The vertical singlet–triplet gap of 2-aminoaniline, by partitioning

2-Aminoaniline, C₆H₈N₂, is the planar ring C(NH₂)–C(NH₂)–CH–CH–CH–CH, numbered 1 to 6 in that order, with N7 on C1 and N8 on C2. The ring atoms lie on a circle in the yz plane, with z pointing from its centre to the middle of C1–C2 and numbers increasing from +z towards +y, and outside bonds are radial (120° angles within substituents). Its bonds, and their symmetric copies, are C1–C2 = 1.43, C2–C3 = 1.40, C3–C4 = 1.40, C4–C5 = 1.39, C1–N7 = 1.39, N–H = 1.01 and C–H = 1.09 Å. Ĥ is the Coulomb Hamiltonian of 10 π electrons (48 more are frozen) in 8 orbitals: π₁² π₂² π₃² π₄² π₅² of Hartree–Fock (RHF) in cc-pVDZ, and the 3 virtual π combinations closest to the STO-3G space. Its rounded integrals define a finite-basis problem, not the continuum one. Energies are in mEh, with totals counted from E(RHF) = −340.774 Eh. The Fock levels are π₁ −542 (22% each on C1 and C2), π₂ −457 (39% each on N7 and N8), π₃ −424 (25% each on C4 and C5), π₄ −301 (32% each on C3 and C6), π₅ −252 (17% each on C1 and C2), π₆ 261 (31% each on C3 and C6), π₇ 276 (25% each on C4 and C5) and π₈ 488 (17% each on C1 and C2). Percentages are uncertified weights of orbitals on atoms and, below, of vectors in excitations i → a of the RHF determinant (only the largest are listed). The active orbitals are then relaxed to minimize the mean energy of the two states below (CASSCF), and keep their names.

Bound G = E(triplet) − E(singlet) between the lowest states of each spin in these orbitals (labels in C₂v), from growing sets of perturbatively selected configurations. Bounds are rounded outwards. Widths are taken from the printed bounds; other table entries, intermediate steps and diagnostics use unrounded values.

As an exception, the bounds on G come from the printed bounds on the two energies. The Ritz bound U is rounded up.

Each set starts from the heaviest configuration in its spin's lowest state, as found by an untimed diagonalization. The kept configurations give a Ritz bound U, with residual r. Replacing Ĥ's block among the others by anything smaller gives a lower bound, as a small Schur complement. Two choices are a flat floor q, and a scaled diagonal U + κ(D − U), with D each configuration's mean energy. The best q and κ are found from that whole block, and proved by Cholesky factorizations. For small r, the scaled bound is usually about U − e₂/κ, where e₂ = Σr²/(D − U) is the second-order correction.

The singlet (600 ¹A₁ states) starts from RHF's occupations. Its largest second-order terms are 13.1 (π₄ π₅ → π₆ π₇), 8.46 (π₄² → π₆²) and 7.30 (π₅² → π₇²). With a residual norm of 221.92 and q = 107, the flat bound is 54.49 − √(52.51² + 221.92²) ≈ −173.6.
kept | ms | U | ‖r‖ | q | flat bound | e₂ | κ | scaled bound | state that limits κ
1 | 220 | 2.0 | 222 | 107 | −173.6 | 66.5 | 0.23 | −147.8 | 38% π₅ → π₆
5 | 200 | −24.8 | 194 | 109 | −171.3 | 38.7 | 0.28 | −128.2 | 35% π₅ → π₆
17 | 220 | −46.0 | 152 | 139 | −143.0 | 20.9 | 0.38 | −98.4 | 37% π₅ → π₆
50 | 150 | −63.2 | 86.8 | 252 | −92.8 | 5.30 | 0.56 | −73.8 | 18% π₄ → π₇
123 | 200 | −68.2 | 46.4 | 379 | −74.3 | 1.22 | 0.59 | −70.6 | 6.0% π₂ π₄ π₅ → π₆ π₇²
271 | 400 | −69.43 | 22.7 | 678 | −70.25 | 0.264 | 0.66 | −69.88 | 6.0% π₁ π₂² π₃ → π₆² π₇²
With 123 kept, the scaled bound is 0.86 under the uncertified −69.736, and the flat one 4.6. Plain U − e₂ is no bound: with 1 kept it gives −64.5, above that −69.736.

The triplet (768 ³B₂ states) starts from π₅ → π₇. Left outside is a state that is 83% π₄ → π₆, too low for a useful κ. With a residual norm of 224.64 and q = 96, the flat bound is 133.64 − √(37.64² + 224.64²) ≈ −94.2.
kept | ms | U | ‖r‖ | q | flat bound | e₂ | κ | scaled bound | state that limits κ
1 | 200 | 171.3 | 225 | 96 | −94.2 | – | – | – | 83% π₄ → π₆
6 | 410 | 147.4 | 219 | 250 | −34.0 | 72.1 | 0.24 | −11.0 | 24% π₅ → π₈
26 | 300 | 102.5 | 161 | 268 | −5.0 | 26.2 | 0.35 | 34.9 | 22% π₅ → π₈
61 | 300 | 85.0 | 122 | 306 | 17.5 | 13.0 | 0.44 | 52.1 | 22% π₄ π₅ → π₆²
154 | 380 | 73.1 | 73.3 | 564 | 60.3 | 3.85 | 0.57 | 65.4 | 17% π₂ π₄ → π₆ π₇
347 | 730 | 68.91 | 27.8 | 905 | 67.89 | 0.420 | 0.65 | 68.21 | 7.1% π₁ π₂² π₃ → π₆ π₇² π₈
With 154 kept, the scaled bound is 3.0 under the uncertified 68.428, and the flat one 8.1. Plain U − e₂ is no bound: with 6 kept it gives 75.3, above that 68.428. Ignoring the signs outside the kept 154, as Gershgorin's discs do, would cut κ from 0.57 to −0.61.

Factorizations show that no other symmetry of either spin in this space falls below its bound. Row by row, with the better lower bound, G lies in [−96.2, 319.1], [13.8, 275.6], [80.9, 200.9], [115.3, 158.8], [133.6, 143.7] and [137.64, 138.79]. The last is [3.745, 3.777] eV, with a width of 0.83% of the uncertified |G| = 138.2 mEh. In this space the singlet is lower, as row 2 is the first to show.